Bottom of the lowest band, from local energies, in a monoclinic lattice with space group P2₁

A particle in the infinite continuum has H = −∇² + V, where

V = 0.1 C₁ − 0.1 C₂ − 0.2 C₃ − 0.2 C₄
C₁ = cos x
C₂ = cos z
C₃ = sin x sin y
C₄ = cos y sin z

The coordinates are the phases bᵢ·r of the cell's reciprocal basis, so ∇² = ∂x² + 0.5∂x∂z + 1.25∂y² + 1.5∂z², with energies in units of ħ²b₁²/2m. Reciprocal vectors G = (h, j, l) have integer entries, and |G|² = h² + 0.5hl + 1.25j² + 1.5l². Bound the least energy E₀, which is measured from V's mean.

Bounds are rounded outwards (lower ones down, upper ones up). Percentages come from the printed numbers.

Term by term V ≥ −(0.1×1 + 0.1×1 + 0.2×1 + 0.2×1) = −0.6, and subdividing the cell proves V ≥ v = −0.347. To improve on E₀ ≥ −0.347, write H = (∇ + ∇S)†·(∇ + ∇S) + ε, with S real and periodic. Here ε = V + ∇²S − |∇S|² is the local energy of exp(−S). The first term is nonnegative and annihilates exp(−S), so min ε ≤ E₀ ≤ max ε (Barta).

Build S from C₁, C₂, C₃ and C₄. Each symmetrized wave C below has −∇²C = tC, so its coefficient in ∇Cᵢ·∇Cⱼ is that in CᵢCⱼ times (tᵢ + tⱼ − t)/2.

wave | t | size at most
C₁ | 1 | 1
C₂ | 1.5 | 1
C₃ | 2.25 | 1
C₄ | 2.75 | 1
C₅ = cos(x − z) | 2 | 1
C₆ = cos(x + z) | 3 | 1
C₇ = sin(x − z) sin y | 3.25 | 1
C₈ = sin(x − z) cos y | 3.25 | 1
C₉ = cos 2x | 4 | 1
C₁₀ = sin(x + z) sin y | 4.25 | 1
C₁₁ = sin(x + z) cos y | 4.25 | 1
C₁₂ = cos 2y | 5 | 1
C₁₃ = sin 2x sin y | 5.25 | 1
C₁₄ = cos 2z | 6 | 1
C₁₅ = cos(x − z) sin 2y | 7 | 1
C₁₆ = cos y sin 2z | 7.25 | 1
C₁₇ = cos(x + z) sin 2y | 8 | 1
C₁₈ = cos 2x cos 2y | 9 | 1
C₁₉ = cos 2y cos 2z | 11 | 1

C₁² = 1/2 + (1/2) C₉, so |∇C₁|² = 1/2 − (1/2) C₉
C₁C₂ = (1/2) C₅ + (1/2) C₆, so ∇C₁·∇C₂ = (1/8) C₅ − (1/8) C₆
C₁C₃ = (1/2) C₁₃, so ∇C₁·∇C₃ = −(1/2) C₁₃
C₁C₄ = −(1/2) C₈ + (1/2) C₁₁, so ∇C₁·∇C₄ = −(1/8) C₈ − (1/8) C₁₁
C₂² = 1/2 + (1/2) C₁₄, so |∇C₂|² = 3/4 − (3/4) C₁₄
C₂C₃ = (1/2) C₇ + (1/2) C₁₀, so ∇C₂·∇C₃ = (1/8) C₇ − (1/8) C₁₀
C₂C₄ = (1/2) C₁₆, so ∇C₂·∇C₄ = −(3/4) C₁₆
C₃² = 1/4 − (1/4) C₉ − (1/4) C₁₂ + (1/4) C₁₈, so |∇C₃|² = 9/16 − (1/16) C₉ + (1/16) C₁₂ − (9/16) C₁₈
C₃C₄ = (1/4) C₁₅ − (1/4) C₁₇, so ∇C₃·∇C₄ = −(1/4) C₁₅ + (3/8) C₁₇
C₄² = 1/4 + (1/4) C₁₂ − (1/4) C₁₄ − (1/4) C₁₉, so |∇C₄|² = 11/16 + (1/16) C₁₂ + (1/16) C₁₄ + (11/16) C₁₉

For S = s₁C₁ + s₂C₂ + s₃C₃ + s₄C₄, ε has mean −0.5 s₁² − 0.75 s₂² − 0.5625 s₃² − 0.6875 s₄², and its terms include C₁ times 0.1 − s₁, C₂ times −0.1 − 1.5 s₂, C₃ times −0.2 − 2.25 s₃ and C₄ times −0.2 − 2.75 s₄.

The coefficients 0.1, −1/15, −4/45 and −4/55 would make ∇²S cancel V. Tuned for a term-by-term estimate, S = 0.1 C₁ − 0.067 C₂ − 0.089 C₃ − 0.073 C₄ gives
ε = −0.016486 + 0.0005 C₂ + 0.00025 C₃ + 0.00075 C₄ + 0.001675 C₅ − 0.001675 C₆ − 0.00149075 C₇ − 0.001825 C₈ + 0.0054950625 C₉ + 0.00149075 C₁₀ − 0.001825 C₁₁ − 0.000828125 C₁₂ − 0.0089 C₁₃ + 0.0030336875 C₁₄ + 0.0032485 C₁₅ + 0.0073365 C₁₆ − 0.00487275 C₁₇ + 0.0044555625 C₁₈ − 0.0036636875 C₁₉.
The waves add up to at most 0.05332 in size, so E₀ ≥ −0.0699.

Tuned for the true minimum, S = 0.091 C₁ − 0.063 C₂ − 0.085 C₃ − 0.07 C₄ gives
ε = −0.0145500625 + 0.009 C₁ − 0.0055 C₂ − 0.00875 C₃ − 0.0075 C₄ + 0.00143325 C₅ − 0.00143325 C₆ − 0.00133875 C₇ − 0.0015925 C₈ + 0.0045920625 C₉ + 0.00133875 C₁₀ − 0.0015925 C₁₁ − 0.0007578125 C₁₂ − 0.007735 C₁₃ + 0.0026705 C₁₄ + 0.002975 C₁₅ + 0.006615 C₁₆ − 0.0044625 C₁₇ + 0.0040640625 C₁₈ − 0.00336875 C₁₉.
Subdivision proves −0.0403 ≤ ε ≤ 0.019 everywhere.

Since min ε is concave in S, it can be maximized numerically, and then proved by subdivision. The listed waves join S in order of their terms' sizes in the last ε above. The shortfall is measured from the upper end of −0.016333 ≤ E₀ ≤ −0.016332, which Ritz's method and a Schur complement give in 470 fully symmetric functions (the ground state is positive, so it has that symmetry).

waves in S | rounded coefficients of C₁, C₂, C₃, C₄ | E₀ ≥ | relative shortfall | time
C₁, C₂, C₃ and C₄ | 0.091, −0.063, −0.085, −0.070 | −0.0400 | 145% | 0.2 s
+ C₁₃, C₁₆ | 0.093, −0.064, −0.087, −0.072 | −0.0349 | 114% | 0.1 s
+ C₉, C₁₇, C₁₈ | 0.099, −0.065, −0.088, −0.072 | −0.0253 | 55% | 0.1 s
+ C₈, C₁₁, C₁₄, C₁₅, C₁₉ | 0.099, −0.066, −0.088, −0.072 | −0.0198 | 21% | 0.3 s
+ C₅, C₆, C₇, C₁₀, C₁₂ | 0.099, −0.066, −0.089, −0.073 | −0.0175 | 7.2% | 0.3 s
+ 19 more from the previous row's ε | 0.099, −0.067, −0.089, −0.073 | −0.01682 | 3.0% | 1.2 s

Add one wave to C₁, C₂, C₃ and C₄ and optimize again, for six of the 15 others. C₉ with a rounded coefficient of 0.0013 gives E₀ ≥ −0.0374 (removing 11% of the shortfall), C₁₃ with −0.0016 gives −0.0392 (3.4%), C₁₆ with 0.0011 gives −0.0374 (11%) and C₁₇ with −0.00089 gives −0.0374 (11%). C₁₈ and C₁₉ each remove little or nothing.

Second-order perturbation theory gives −0.1²×(1/2)/1 − 0.1²×(1/2)/1.5 − 0.2²×(1/4)/2.25 − 0.2²×(1/4)/2.75 ≈ −0.016414, which is provably too low, by about 0.50% of |E₀|.